A few dressed operators in place of all of T1 and T2: 6 electrons in 5 orbitals of the anion S[C-]1B=CN1

The anion C₂H₃BNS⁻ (SMILES S[C-]1B=CN1, with its heavy atoms numbered from the left). Bond lengths in Å: B–C4 1.41; C4–H7 1.08. We keep 6 electrons in 5 localized RHF/6-31G orbitals, and freeze the other 38. Filled in the mean field: 1 = σ(C4–H7), 2 = sp(N), 3 = π(B–C4). Empty: 4 = π*(B–C4), 5 = σ*(C4–H7).

H = Σ h_pq E_pq + ½ Σ (pq|rs)(E_pq E_rs − δ_qr E_ps), where E_pq = a_p†a_q + b_p†b_q, and a and b annihilate up and down electrons. Our bounds are for this finite model, defined by these rounded integrals, with h_pq = h_qp, (pq|rs) = (qp|rs) = (rs|pq) and all others zero. Repulsion integrals under 3 were replaced by their mean field. All energies are in millihartree.
h11 = −2455, h22 = −2083, h33 = −1870, h44 = −1365, h55 = −1560, h12 = −24, h13 = 25, h14 = 6, h15 = −230, h23 = −116, h24 = −33, h25 = −10, h34 = 316, h35 = 8, h45 = 38
(11|11) = 684, (11|22) = 255, (11|33) = 390, (11|44) = 322, (11|55) = 650, (22|22) = 688, (22|33) = 275, (22|44) = 292, (22|55) = 256, (33|33) = 435, (33|44) = 391, (33|55) = 391, (44|44) = 414, (44|55) = 327, (55|55) = 666
(13|13) = 28, (14|14) = 19, (15|15) = 160, (23|23) = 5, (24|24) = 27, (34|34) = 95, (35|35) = 18, (45|45) = 14
(11|12) = −7, (11|13) = −7, (11|15) = 9, (11|23) = 18, (11|24) = −11, (11|25) = 12, (11|34) = −116, (11|45) = 7, (22|12) = 5, (22|14) = −3, (22|15) = 36, (22|23) = 13, (22|24) = 85, (22|25) = −17, (22|34) = −24, (22|45) = −7, (33|15) = 84, (33|23) = 9, (33|24) = −23, (33|25) = 4, (33|34) = −54, (33|35) = −4, (44|15) = 70, (44|24) = −24, (44|34) = 5, (44|35) = −4, (55|12) = −7, (55|13) = −7, (55|15) = −3, (55|23) = 18, (55|24) = −12, (55|25) = 13, (55|34) = −115, (55|45) = 8
(12|15) = 5, (13|14) = −22, (13|15) = 4, (13|35) = 19, (13|45) = −17, (14|35) = −15, (14|45) = 15, (15|23) = 5, (15|24) = −6, (15|25) = −4, (15|34) = −36, (15|35) = −4, (23|24) = 4, (23|34) = −17, (24|25) = −4, (24|34) = −9, (35|45) = −15

Can we bound the energy E of the lowest singlet to within 0.3 with a few well-chosen sums of cubic operators? The variational 2-RDM (two-electron reduced density matrix) lower bound, or bootstrap, is a semidefinite program. Its unknowns are the one- and two-body moments (expectation values), and it minimizes ⟨H⟩ under conditions that the true state meets. The moments that it finds, the minimizer, need not be those of any state. They can be taken real, and averaged over spin rotations. We start with the sum rules ⟨N⟩ = 6, ⟨E_pq N⟩ = 6⟨E_pq⟩ and ⟨S²⟩ = 0, and with ⟨O†O⟩ ≥ 0 for every O that removes two electrons (the P condition), adds two (Q) or moves one (G). The three-index conditions T1 and T2 are large, so we impose them only on a few chosen operators, such as eigenvectors of their matrices at the current minimizer. Each can give a separate inequality, or a row of a small matrix, which covers their combinations too. At each step we try further conditions, shortlist them by their results, and from that list keep the cheapest that meets the target, or else the cheapest that gains at least three quarters as much as the best.

For orbital 1, say, α1 = a1†a1, β1 = b1†b1, α1′ = 1 − α1, n1 = E11, m1 = 2 − n1, S1 is its spin, and z1 projects on zero occupation. A configuration lists the number of electrons in each orbital. The upper bound comes from a truncated configuration-interaction (CI) trial state, here CI in the configurations 22200, 22020, 02202, 12111, 21120, 22110, 20220, 02022, 22002, 22011, 02220 and 11211, at −7424.805. Its main configurations, with their weights rounded down, are 22200 97.3%, 22020 1.5%, 02202 0.74%, 12111 0.18%, 21120 0.06%, 22110 0.05%. We build several such states with the help of full CI, which is affordable here, and pick one with a small error. Full CI also guides the search, by showing how much is left to gain. Numbers are computed in floating point unless they are called proved. Proved bounds are rounded outwards. Unproved energies and gains can be off by 1 in their last digit, as we round them so that they add up. Working uses the printed numbers, an expectation value given without working uses the unrounded moments, and a 0 may be a small number rounded.

Step 1. P, Q and G give −7426.186, which leaves a gap of 1.381. We show a few of the moments, rounded, in units of 10⁻⁴. We mostly pick ones that differ a lot from the trial state's, or that a test below depends on.
moment | meaning | trial state | minimizer
z1 | σ(C4–H7) empty | 76 | 87
m1m3 | holes in σ(C4–H7) times holes in π(B–C4) | 24 | 56
m1n4 | holes in σ(C4–H7) times electrons in π*(B–C4) | 27 | 59
m3n4 | holes in π(B–C4) times electrons in π*(B–C4) | 673 | 727
n4n5 | electrons in π*(B–C4) times electrons in σ*(C4–H7) | 25 | 60
E43² | a pair from π(B–C4) to π*(B–C4) | −2494 | −2593
E51² | a pair from σ(C4–H7) to σ*(C4–H7) | −1731 | −1820
Against the trial state, the minimizer changes the terms of H that move no electrons by +1.85. Among the others, it saves most on moving a pair from σ(C4–H7) to σ*(C4–H7) (−1.43), then a pair from π(B–C4) to π*(B–C4) (−0.94).
With K = n4 + n5 electrons excited, ⟨K(K − 1)⟩/⟨K⟩ would be 1 for double excitations alone. It is 1.01 in the trial state and 1.17 in the minimizer, whose excitations come in larger bunches.

Erdahl's T1 condition is ⟨O†O + OO†⟩ ≥ 0 for any sum O of products of three annihilators. The three-body terms cancel. T2 is like T1, but for products of a creator followed by two annihilators.
We count one eigenvector for each spin multiplet, and mark the quartets with a star. T1's lowest eigenvalues are −15, −15, −14, −14, −3.4, −3.0, −2.5, −1.8, −0.6, −0.3. T2's lowest eigenvalues are −26, −26, −25, −25, −18, −17, −17, −17, −15*, −15*, −15. The lowest eigenvector of T2 begins 0.33 a5†b5a4 − 0.32 a4†a5b4 + 0.26 b1†b4b3 + 0.24 a1†b4a3 + 0.24 a3†b3a1. These terms carry 39% of its weight, and on their own give ⟨O†O + OO†⟩ = 4, so the small terms are what makes it negative.

To find the numbered tests, we scan thousands of simple three-index inequalities at the minimizer, and pick a few that it breaks, favouring short ones with a large estimated gain.

(1) This tests the amplitude for moving two electrons from σ(C4–H7) and π*(B–C4) to π(B–C4) and σ*(C4–H7) with the T2 operators u = b1†a1a5, v = b1†a3a4 and w = b3†a1a4, writing (u,v) for ⟨u†v + vu†⟩.
(u,u) = ⟨α1β1′α5 + α1′β1α5′⟩ = ⟨α1′ − α1′β1′ − α1′α5 + β1′α5⟩ = 91 − 87 − 90 + 87 = 1
(v,v) = ⟨β1′α3α4 + β1α3′α4′⟩ = ⟨α3′ − β1′α3′ + β1′α4 − α3′α4⟩ = 185 − 16 + 16 − 185 = 0
(w,w) = ⟨α1β3′α4 + α1′β3α4′⟩ = ⟨α1′ − α1′β3′ − α1′α4 + β3′α4⟩ = 91 − 16 − 14 + 179 = 240
(u,v) = ⟨a1†a5†a4a3⟩ = 0
(u,w) = ⟨−a5†b3†b1a4⟩ = −41
(v,w) = ⟨−a3†b3†b1a1⟩ = −29
For O = 4u + 2v + w, (O,O) = 16(1) + 4(0) + 240 + 16(0) + 8(−41) + 4(−29) = −188, which is impossible. The trial state gives 19.7.

T2′ extends T2 by letting each of its two squares add its own single annihilators, on any of the same orbitals, to O. Braces limit O to some orbitals. Hastings's perturbative operators are [T, a_p] for empty p and [T†, a_p] for filled p, where T = ½ Σ (pi|qj) E_pi E_qj/(ε_i + ε_j − ε_p − ε_q), over filled i, j and empty p, q, has the double excitations of first-order perturbation theory, and ε is the diagonal of the Fock matrix.
A condition's cost is its number of Lagrange multipliers: one for an equation or inequality, and r(r + 1)/2 for each spin block with r rows, which makes 1000 for P, Q and G. Its gain is the rise in the bound when we add it and solve again.
To search for good orbitals for a type of condition, we estimate the gains of many choices, solve with up to three of the most promising, and list the best. Other candidates may just take the orbitals of a numbered test. In all we solve with 13 conditions, and list 12.
condition | cost | gain
lowest T1 eigenvector | 1 | 0.591
lowest T2 eigenvector | 1 | 0.650
(1) alone | 1 | 0.523
9 lowest T1 eigenvectors as separate inequalities | 9 | 0.740
9 lowest T2 eigenvectors as separate inequalities | 9 | 0.791
10 lowest T1 eigenvectors as separate inequalities | 10 | 0.740
9 lowest T2 eigenvectors as one matrix | 37 | 0.853
9 lowest T1 eigenvectors as one matrix | 45 | 0.851
18 lowest T2 eigenvectors as one matrix | 115 | 0.906
T2′ on the commutators [H, a_p] | 120 | 0.000
T2′ on the perturbative operators | 120 | 0.268
T1 on {1,3,4,5} | 220 | 0.967
We keep the 9 lowest T2 eigenvectors as separate inequalities, and the gap falls to 0.590.

Step 2. The unit is now 10⁻⁵.
moment | meaning | trial state | minimizer
m1n4 | holes in σ(C4–H7) times electrons in π*(B–C4) | 275 | 411
S1·S4 | spin correlation of σ(C4–H7) and π*(B–C4) | 34 | 70
S4·S5 | spin correlation of π*(B–C4) and σ*(C4–H7) | −131 | −184
E42² | a pair from sp(N) to π*(B–C4) | −3241 | −3733
E51E43 | electrons from σ(C4–H7) to σ*(C4–H7) and from π(B–C4) to π*(B–C4) | 6119 | 6981

T1's lowest eigenvalues are −57, −48, −36, −32, −21, −16, −7.9, −6.2, −1.8. T2's lowest eigenvalues are −81, −77, −70, −64, −62, −56*, −54, −51, −49, −47*, −47. The lowest eigenvector of T2 begins 0.43 a1†a4b1 + 0.28 a4†b4a1 + 0.27 a4†b4a4 − 0.24 a1†b4a1 + 0.19 b1†b4b1. These terms carry 43% of its weight, and on their own give ⟨O†O + OO†⟩ = 326.

(2) This tests the spins and occupations of σ(C4–H7), π*(B–C4) and σ*(C4–H7) with the T1 operators u = b1a4a5 and v = a1b4a5.
(u,u) = ⟨β1α4α5 + β1′α4′α5′⟩ = ⟨β1′ − β1′α4 − β1′α5 + α4α5⟩ = 885 − 126 − 807 + 45 = −3, which is already impossible
(v,v) = ⟨α1β4α5 + α1′β4′α5′⟩ = ⟨α1′ − α1′β4 − α1′α5 + β4α5⟩ = 885 − 126 − 850 + 168 = 77
(u,v) = ⟨−a1†b4†b1a4⟩ = 47
For O = 3u − v, (O,O) = 9(−3) + 77 − 6(47) = −232, which is impossible. The trial state gives 33.

Three sets in braces give the orbitals for each of O's three factors. Eigenvectors halfway to the trial state are taken at the mean of its moments and the minimizer's.
We solve with 12 conditions, and list 10.
condition | cost | gain
lowest T1 eigenvector | 1 | 0.061
lowest T2 eigenvector | 1 | 0.069
(2) alone | 1 | 0.031
9 lowest T1 eigenvectors as separate inequalities | 9 | 0.118
9 lowest T2 eigenvectors as separate inequalities | 9 | 0.127
7 lowest T1 eigenvectors halfway to the trial state as one matrix | 28 | 0.150
9 lowest T2 eigenvectors as one matrix | 37 | 0.142
9 lowest T1 eigenvectors as one matrix | 45 | 0.162
9 lowest T2 eigenvectors in one matrix with those kept | 139 | 0.212
T2 on {1,3,4,5}†{1}{1,4,5} | 246 | 0.152
We keep the 9 lowest T1 eigenvectors as one matrix, and the gap falls to 0.428.

Step 3.
moment | meaning | trial state | minimizer
m3 | holes in π(B–C4) | 3507 | 3625
n4 | electrons in π*(B–C4) | 3617 | 3755
m1n5 | holes in σ(C4–H7) times electrons in σ*(C4–H7) | 3218 | 3298
E43² | a pair from π(B–C4) to π*(B–C4) | −24942 | −25419
E54m1 | an electron from π*(B–C4) to σ*(C4–H7), times holes in σ(C4–H7) | 0 | −122

T1's lowest eigenvalues are −17, −16, −16, −10, −8.7, −6.7, −5.3, −4.3, −4.2, −2.3. T2's lowest eigenvalues are −32, −27, −27, −26, −25, −24, −24, −23, −21, −21, −20*. The lowest eigenvector of T2 begins 0.43 a4†a5b4 − 0.30 a4†b4a1 − 0.24 a4†b5a4 − 0.19 a4†a5b1 + 0.19 b4†b5b4. These terms carry 40% of its weight, and on their own give ⟨O†O + OO†⟩ = 106.

(3) This tests the amplitude for moving a pair from π*(B–C4) to σ*(C4–H7) with the T1 operators u = a1a5b5, v = a1b4a5 and w = a1a4b4.
(u,u) = ⟨α1α5β5 + α1′α5′β5′⟩ = ⟨α1′ − α1′α5 − α1′β5 + α5β5⟩ = 866 − 844 − 805 + 785 = 2
(v,v) = ⟨α1β4α5 + α1′β4′α5′⟩ = ⟨α1′ − α1′β4 − α1′α5 + β4α5⟩ = 866 − 79 − 844 + 108 = 51
(w,w) = ⟨α1α4β4 + α1′α4′β4′⟩ = ⟨α1′ − α1′α4 − α1′β4 + α4β4⟩ = 866 − 50 − 79 + 1762 = 2499
(u,v) = ⟨b5†b4α1′ − b5†b4α5⟩ = −29 − (−23) = −6
(u,w) = ⟨a5†b5†b4a4⟩ = 158
(v,w) = ⟨a5†a4α1′ − a5†a4β4⟩ = −32 − (−103) = 71
For O = 17u + 3v − w, (O,O) = 289(2) + 9(51) + 2499 + 102(−6) − 34(158) − 6(71) = −2874, which is impossible. The trial state gives 1261. Mixing in 2874/4135 ≈ 70% of the trial state would repair it, so alone it can close at most that much of the gap.

We solve with 12 conditions, and list 10.
condition | cost | gain
(3) alone | 1 | 0.024
9 lowest T1 eigenvectors as separate inequalities | 9 | 0.069
9 lowest T2 eigenvectors as separate inequalities | 9 | 0.081
9 lowest T1 eigenvectors as one matrix | 45 | 0.097
9 lowest T2 eigenvectors as one matrix | 45 | 0.094
T2 on {1,4}†{3}{1,4} | 46 | 0.007
10 lowest T1 eigenvectors as one matrix | 55 | 0.098
18 lowest T2 eigenvectors as one matrix | 139 | 0.122
9 lowest T2 eigenvectors in one matrix with those kept | 154 | 0.119
9 lowest T1 eigenvectors in one matrix with those kept | 171 | 0.139
We keep the 9 lowest T1 eigenvectors in one matrix with those kept, and the gap falls to 0.289.

These three additions cost 225, and meet the target. Leaving out each addition in turn would lose 0.000, 0.000 and 0.139. So step 2's addition, the costliest that the target can spare, could now be dropped, which would save 45 and leave a gap of 0.289. For comparison, P, Q and G would leave 0.249 with all of T1 at a cost of 875, or 0.201 with all of T2′ at a cost of 10455.

For the conditions that we kept, the Lagrange multipliers write H as a constant plus terms with nonnegative expectation values (a sum-of-squares certificate, too long to print). Rounding them and the trial state, checking in exact arithmetic and rounding the result outwards proves −7425.094 ≤ E ≤ −7424.805.
Evaluating the certificate in the trial state shows where the remaining gap is, rounded so as to add up: 0.009 in P, 0.077 in Q, 0.110 in G, 0.007 in step 1's addition and 0.086 in step 3's addition. The other condition has under 0.001. Full CI gives −7425.002, so 0.197 of the gap is the trial state's own error.